The anatomy of a DQG certificate for BCP, (10e, 11o)

The model geometry is linear, with these bond lengths in Å: B–C 1.54; C–P 1.56. H is the Coulomb Hamiltonian of 10 electrons in the 11 natural orbitals of a ¹A₁ CASSCF/cc-pVDZ solution, with 8 inner orbitals (6 a₁, 1 b₁, 1 b₂) kept full. This finite model is defined by its integrals in double precision, and its lower bounds say nothing about the continuum.

Orbitals (C2v labels; main atomic weights):
1 (a₁): σ(B–C); C 2s 47%, B 2p 20%, B 2s 13%
2 (a₁): σ(C–P); C 2p 47%, P 3p 38%
3 (b₁), 4 (b₂): π(C–P); C 2p 49%, P 3p 45%
5 (a₁): σ on B; B 2s 68%, B 2p 30%
6 (b₁), 7 (b₂): mixed π; B 2p 43%, P 3p 39%
8 (b₁), 9 (b₂): π*(B–C, C–P); B 2p 50%, C 2p 34%
10 (a₁): σ*(C–P); C 2s 38%, P 3p 35%
11 (a₁): σ*(B–C); B 2p 34%, C 2p 32%, B 2s 16%

The determinant Φ with occupations |22222000000⟩ lies at −403.1334 hartree. E is H's lowest singlet eigenvalue, in millihartree (mEh) from there, and −E will be called the correlation energy. Which spin and symmetry blocks of the D, Q and G conditions carry the lower bound, and which squares hold its slack?

Energy bounds are rounded outwards (lower ones down, upper ones up). The gaps and percentages that follow come from the printed numbers, except the channels' shares in Φ and Ψ, which are rounded to add up to 100%.

⟨H⟩ is linear in the one- and two-electron density matrices (the moments), so its minimum under conditions that every state obeys is a lower bound, here certified in interval arithmetic. The minimizing moments are called the optimum. With annihilators a, occupations n = a†a and their total N, ⟨B†B⟩ ≥ 0 for any linear combination B of monomials aa (D), a†a† (Q) or a†a (G). The moments are spin-invariant, and obey the sum rules ⟨X(N − 10)⟩ = ⟨XS_z⟩ = 0 for X = 1 or a†a. So the 10 electrons form 15 singlet and 30 triplet pairs, and the 12 holes 21 and 45. The singlet operators are P(p,q) = (a_p↑a_q↓ + a_q↑a_p↓)/√2, P(p,p) = a_p↑a_p↓ and C(p,q) = (a†_p↑a_q↑ + a†_p↓a_q↓)/√2, and the triplets are represented by R(p,q) = a_p↑a_q↑ and M(p,q) = a†_p↑a_q↓. Each condition thus splits into a singlet and a triplet channel, which are matrices with a row for each operator.

Full CI (15,548 ¹A₁ functions) gives a state Ψ with the leading weights |22222000000⟩ 0.836, |22220101000⟩ 0.016, |22220010100⟩ 0.016, |22112110000⟩ 0.012, |22022200000⟩ 0.010, |22202020000⟩ 0.010 and occupations 1.980, 1.975, 1.919, 1.919, 1.855, 0.095, 0.095, 0.060, 0.060, 0.026, 0.017. Ψ proves E ≤ −167.1 and is numerically exact, so a lower bound's gap to that is its own slack. DQG gives E ≥ −206.1 in 1.2 s, a gap of 39.0 mEh, or 23% of the correlation energy.

The multipliers found write H − L = Σ w B†B, with L the bound and w ≥ 0 in mEh, up to the sum rules and the spin average. So in Φ the squares add up to −L = 206.1 mEh. These are the largest, with the leading terms of each normalized B (all such details are uncertified).
block | terms of B that annihilate Φ | its other terms | w | ⟨B†B⟩ in Φ | product
G singlet A₁ | 0.50 C(2,10) − 0.33 C(3,6) − 0.33 C(4,7) + … | −0.21 C(1,1) − 0.14 C(6,3) − 0.14 C(7,4) − 0.14 C(5,5) + 0.12 C(3,3) + … | 1095 | 0.068 | 74.5
G singlet A₁ | −0.35 C(2,11) − 0.33 C(1,11) − 0.28 C(1,10) + … | 0.37 C(5,5) − 0.18 C(2,2) − 0.09 C(3,3) − 0.09 C(4,4) + 0.08 C(8,3) + … | 1405 | 0.024 | 33.7
D singlet A₁ | 0.66 P(11,11) + 0.37 P(8,8) + 0.37 P(9,9) + … | 0.19 P(5,5) + 0.08 P(1,1) + 0.06 P(2,2) + 0.06 P(3,3) + 0.06 P(4,4) + … | 232 | 0.052 | 12.1
Q singlet A₁ | 0.83 P†(1,1) + 0.27 P†(2,2) + 0.25 P†(3,3) + … | 0.08 P†(6,6) + 0.08 P†(7,7) + 0.07 P†(11,11) − 0.06 P†(6,8) − 0.06 P†(7,9) + … | 284 | 0.030 | 8.52
That is 63% of the sum.

In Ψ they add up to the gap, and the bound would be exact if every B annihilated Ψ. These are the largest there.
block | terms of B that annihilate Φ | its other terms | w | ⟨B†B⟩ in Ψ | product
G singlet A₁ | −0.35 C(2,11) − 0.33 C(1,11) − 0.28 C(1,10) + … | 0.37 C(5,5) − 0.18 C(2,2) − 0.09 C(3,3) − 0.09 C(4,4) + 0.08 C(8,3) + … | 1405 | 0.0029 | 4.07
G singlet A₁ | 0.50 C(2,10) − 0.33 C(3,6) − 0.33 C(4,7) + … | −0.21 C(1,1) − 0.14 C(6,3) − 0.14 C(7,4) − 0.14 C(5,5) + 0.12 C(3,3) + … | 1095 | 0.0020 | 2.19
G singlet B₁ | 0.45 C(1,3) + 0.42 C(1,6) − 0.35 C(1,8) + … | 0.06 C(6,1) + 0.05 C(8,5) − 0.05 C(8,1) + 0.04 C(10,3) + 0.03 C(8,2) + … | 387 | 0.0051 | 1.97
G singlet B₂ | 0.45 C(1,4) + 0.42 C(1,7) − 0.35 C(1,9) + … | 0.06 C(7,1) + 0.05 C(9,5) − 0.05 C(9,1) + 0.04 C(10,4) + 0.03 C(9,2) + … | 387 | 0.0051 | 1.97
That is 26% of the sum.

Each channel's share of those two sums, over all its squares before rounding, and the bound without it:
channel | rows | in Φ | in Ψ | E ≥ without it | factor on the gap
D singlet | 66 | 12% | 9% | −219.7 | ×1.35
D triplet | 55 | < 1% | 8% | −210.3 | ×1.11
Q singlet | 66 | 10% | 9% | −215.1 | ×1.23
Q triplet | 55 | < 1% | 2% | −206.3 | ×1.01
G singlet | 121 | 69% | 56% | −1885 | ×44.0
G triplet | 121 | 9% | 16% | −223.6 | ×1.45

Without the G singlet, the optimum violates G, for example on orbitals 1 [σ(B–C)], 2 [σ(C–P)], 3, 4 [π(C–P)] and 6, 7 [mixed π]. Take B₁ = a†₂↑a₁↑, B₂ = a†₃↓a₆↓ and B₃ = a†₄↑a₇↑.
rounded mean of | Ψ | optimum
B₁†B₁ = n₁↑(1−n₂↑) = n₁↑ − n₁↑n₂↑ | 0.012 | 0.243
B₂†B₂ = (1−n₃↓)n₆↓ = n₆↓ − n₃↓n₆↓ | 0.026 | 0.174
B₃†B₃ = (1−n₄↑)n₇↑ = n₇↑ − n₄↑n₇↑ | 0.026 | 0.174
B₁†B₂ = a†₁↑a₂↑a†₃↓a₆↓ = a†₁↑a†₃↓a₆↓a₂↑ | 0.000 | −0.138
B₁†B₃ = a†₁↑a₂↑a†₄↑a₇↑ = a†₁↑a†₄↑a₇↑a₂↑ | 0.000 | −0.190
B₂†B₃ = a†₆↓a₃↓a†₄↑a₇↑ = −a†₄↑a†₆↓a₇↑a₃↓ | 0.011 | −0.206
For B = B₁ + B₂ + B₃, the last column gives ⟨B†B⟩ = 0.243 + 0.174 + 0.174 − 2×0.138 − 2×0.190 − 2×0.206 = −0.477, against 0.086 in Ψ.

Without the G triplet, the optimum violates G, for example on orbitals 1 [σ(B–C)] and 5 [σ on B]. Take B₁ = a†₁↑a₅↓ and B₂ = a†₅↑a₅↓.
rounded mean of | Ψ | optimum
B₁†B₁ = (1−n₁↑)n₅↓ = n₅↓ − n₁↑n₅↓ | 0.009 | 0.005
B₂†B₂ = (1−n₅↑)n₅↓ = n₅↓ − n₅↑n₅↓ | 0.002 | 0.002
B₁†B₂ = −n₅↓a†₅↑a₁↑ | −0.003 | −0.026
In the last column the cross term's size exceeds the Cauchy–Schwarz limit √(0.005×0.002) = 0.003. For B = B₁ + B₂, ⟨B†B⟩ = 0.005 + 0.002 − 2×0.026 = −0.045, against 0.005 in Ψ.

Without the D singlet, the optimum violates D, for example on orbitals 5 [σ on B] and 8, 9 [π*(B–C, C–P)]. Take B₁ = a₅↓a₅↑, B₂ = a₈↓a₈↑ and B₃ = a₉↓a₉↑.
rounded mean of | Ψ | optimum
B₁†B₁ = n₅↑n₅↓ | 0.925 | 0.851
B₂†B₂ = n₈↑n₈↓ | 0.011 | 0.010
B₃†B₃ = n₉↑n₉↓ | 0.011 | 0.010
B₁†B₂ = a†₅↑a†₅↓a₈↓a₈↑ | −0.084 | −0.111
B₁†B₃ = a†₅↑a†₅↓a₉↓a₉↑ | −0.084 | −0.111
B₂†B₃ = a†₈↑a†₈↓a₉↓a₉↑ | 0.009 | −0.011
For B = B₁ + 3B₂ + 3B₃, the last column gives ⟨B†B⟩ = 0.851 + 9×0.010 + 9×0.010 − 6×0.111 − 6×0.111 − 18×0.011 = −0.499, against 0.277 in Ψ.

Without the Q singlet, the optimum violates Q, for example on orbitals 1 [σ(B–C)], 3 [π(C–P)] and 6 [mixed π]. Take B₁ = a†₆↑a†₆↓, B₂ = a†₃↑a†₃↓ and B₃ = a†₁↑a†₁↓.
rounded mean of | Ψ | optimum
B₁†B₁ = (1−n₆↑)(1−n₆↓) = 1 − n₆↑ − n₆↓ + n₆↑n₆↓ | 0.929 | 0.906
B₂†B₂ = (1−n₃↑)(1−n₃↓) = 1 − n₃↑ − n₃↓ + n₃↑n₃↓ | 0.023 | 0.022
B₃†B₃ = (1−n₁↑)(1−n₁↓) = 1 − n₁↑ − n₁↓ + n₁↑n₁↓ | 0.004 | 0.014
B₁†B₂ = a₆↓a₆↑a†₃↑a†₃↓ = a†₃↑a†₃↓a₆↓a₆↑ | −0.105 | −0.146
B₁†B₃ = a₆↓a₆↑a†₁↑a†₁↓ = a†₁↑a†₁↓a₆↓a₆↑ | −0.018 | −0.077
B₂†B₃ = a₃↓a₃↑a†₁↑a†₁↓ = a†₁↑a†₁↓a₃↓a₃↑ | 0.005 | 0.000
For B = B₁ + 4B₂ + 3B₃, the last column gives ⟨B†B⟩ = 0.906 + 16×0.022 + 9×0.014 − 8×0.146 − 6×0.077 + 24×0.000 = −0.246, against 0.505 in Ψ.

Without the D triplet, the optimum violates D, for example on orbitals 1 [σ(B–C)], 2 [σ(C–P)] and 11 [σ*(B–C)]. Take B₁ = a₁₁↑a₁↑ and B₂ = a₁₁↑a₂↑.
rounded mean of | Ψ | optimum
B₁†B₁ = n₁↑n₁₁↑ | 0.0049 | 0.0028
B₂†B₂ = n₂↑n₁₁↑ | 0.0046 | 0.0025
B₁†B₂ = n₁₁↑a†₁↑a₂↑ | −0.0030 | −0.0053
In the last column the cross term's size exceeds the Cauchy–Schwarz limit √(0.0028×0.0025) = 0.0026. For B = B₁ + B₂, ⟨B†B⟩ = 0.0028 + 0.0025 − 2×0.0053 = −0.0053, against 0.0035 in Ψ.

Dropping a single symmetry block of G gives these lower bounds, and factors on the gap.
symmetry | rows | singlet | triplet
A₁ | 43 | −1809 (×42.1) | −221.3 (×1.39)
A₂ | 18 | −211.1 (×1.13) | −206.5 (×1.01)
B₁ | 30 | −227.4 (×1.55) | −206.8 (×1.02)
B₂ | 30 | −227.4 (×1.55) | −206.8 (×1.02)